A donor with 25 nuclei, in a field

An electron spin 1/2 has H = 400 Sᶻ + Σ A S·I (model values, MHz) with 1 × ⁷⁵As (I = 3/2, A = 40) and 24 × ²⁹Si (I = 1/2, A = 3). Bound the lowest energy E at M = Sᶻ + Σ Iᶻ = −10, 0 and 10.

Bounds are rounded outwards (lower ones down, upper ones up), and the pieces' minima and the coefficients in Hψ/ψ are rounded down. Gains and percentages come from the printed bounds.

A star of bonds has no sign problem, so by Perron–Frobenius each group's total spin K is maximal in the lowest state, K = (3/2, 12). Give each a piece A S·K + βSᶻ − μm, with m = Sᶻ + Kᶻ. These sum to H − μM if Σβ = 400 + μ, and then E ≥ μM + the sum of their minima. Their lower Breit–Rabi levels are −A/4 − μm − ½√(A²(K+½)² + 2Aβm + β²), or AK/2 ± β/2 − μm in the stretched states m = ±(K+½). With μ = 0, β = (350, 50) gives E ≥ −208.054 − 43.635 = −251.689 at every M.

Barta's bound is E ≥ min Hψ/ψ for any ψ > 0, with the off-diagonal elements made negative. View a group as 2K qubits with n up, and take ψ = Π zⁿ. To the diagonal energy, flip-flops add −Σ|A|z(2K − n)/2 with the electron up, and −Σ|A|n/(2z) with it down.

M = −10. The basis state Sᶻ = −1/2, Kᶻ = (3/2, −11) gives E ≤ −(400 + 40×3/2 − 3×11)/2 = −213.5. With μ = −2.1 the minima are:
  A = 40, β = 289.9, at m = 1: −10 + 2.1 − ½√(80² + 23192 + 289.9²) ≥ −176.449
  A = 3, β = 108, at m = −21/2: −0.75 − 22.05 − ½√(37.5² − 6804 + 108²) ≥ −62.380
So E ≥ −176.449 − 62.380 + 21 = −217.829. With z = (5.7, 1.2), Hψ/ψ is at least:
  electron up, Σn = 3: −233.2 + 134n₁ + 3.3n₂, least at (0, 3): −223.3
  electron down, Σn = 4: −152 − 23.509n₁ − 2.75n₂, least at (3, 1): −225.277
So E ≥ −225.277 by Barta. Diagonalizing 8 states certifies [−216.5951, −216.5950], with ⟨Kᶻ⟩ ≈ (1.49, −11.00).

M = 0. The basis state Sᶻ = −1/2, Kᶻ = (3/2, −1) gives E ≤ −(400 + 40×3/2 − 3×1)/2 = −228.5. With μ = −1.5 the minima are:
  A = 40, β = 243, at m = 1: −10 + 1.5 − ½√(80² + 19440 + 243²) ≥ −154.179
  A = 3, β = 155.5, at m = −3/2: −0.75 − 2.25 − ½√(37.5² − 1399.5 + 155.5²) ≥ −80.761
So E ≥ −154.179 − 80.761 = −234.94. With z = (5.4, 5.4), Hψ/ψ is at least:
  electron up, Σn = 13: −366.4 + 128n₁ + 9.6n₂, least at (0, 13): −241.6
  electron down, Σn = 14: −152 − 23.704n₁ − 1.778n₂, least at (3, 11): −242.67
So E ≥ −242.67 by Barta. Diagonalizing 8 states certifies [−232.1028, −232.1027], with ⟨Kᶻ⟩ ≈ (1.49, −0.99).

M = 10. The basis state Sᶻ = −1/2, Kᶻ = (3/2, 9) gives E ≤ −(400 + 40×3/2 + 3×9)/2 = −243.5. With μ = −1.2 the minima are:
  A = 40, β = 290.8, at m = 1: −10 + 1.2 − ½√(80² + 23264 + 290.8²) ≥ −177.789
  A = 3, β = 108, at m = 15/2: −0.75 + 9 − ½√(37.5² + 4860 + 108²) ≥ −58.702
So E ≥ −177.789 − 58.702 − 12 = −248.491. With z = (6.58, 30.2), Hψ/ψ is at least:
  electron up, Σn = 23: −1330 + 151.6n₁ + 46.8n₂, least at (0, 23): −253.6
  electron down, Σn = 24: −152 − 23.04n₁ − 1.55n₂, least at (3, 21): −253.67
So E ≥ −253.67 by Barta. Diagonalizing 8 states certifies [−246.4861, −246.4860], with ⟨Kᶻ⟩ ≈ (1.49, 9.00).

Each bound's distance from the upper end of E's enclosure, relative to that end's gain below the basis state. The last two bounds optimize a log ψ that is quadratic in the n's:
M | gain | pieces | Barta | quadratic, lower | quadratic, upper
−10 | 3.095 | 40% | 281% | −217.11 (17%) | −216.5949 (<0.01%)
0 | 3.6027 | 79% | 293% | −232.85 (21%) | −232.1022 (0.014%)
10 | 2.986 | 67% | 241% | −246.90 (14%) | −246.4859 (<0.01%)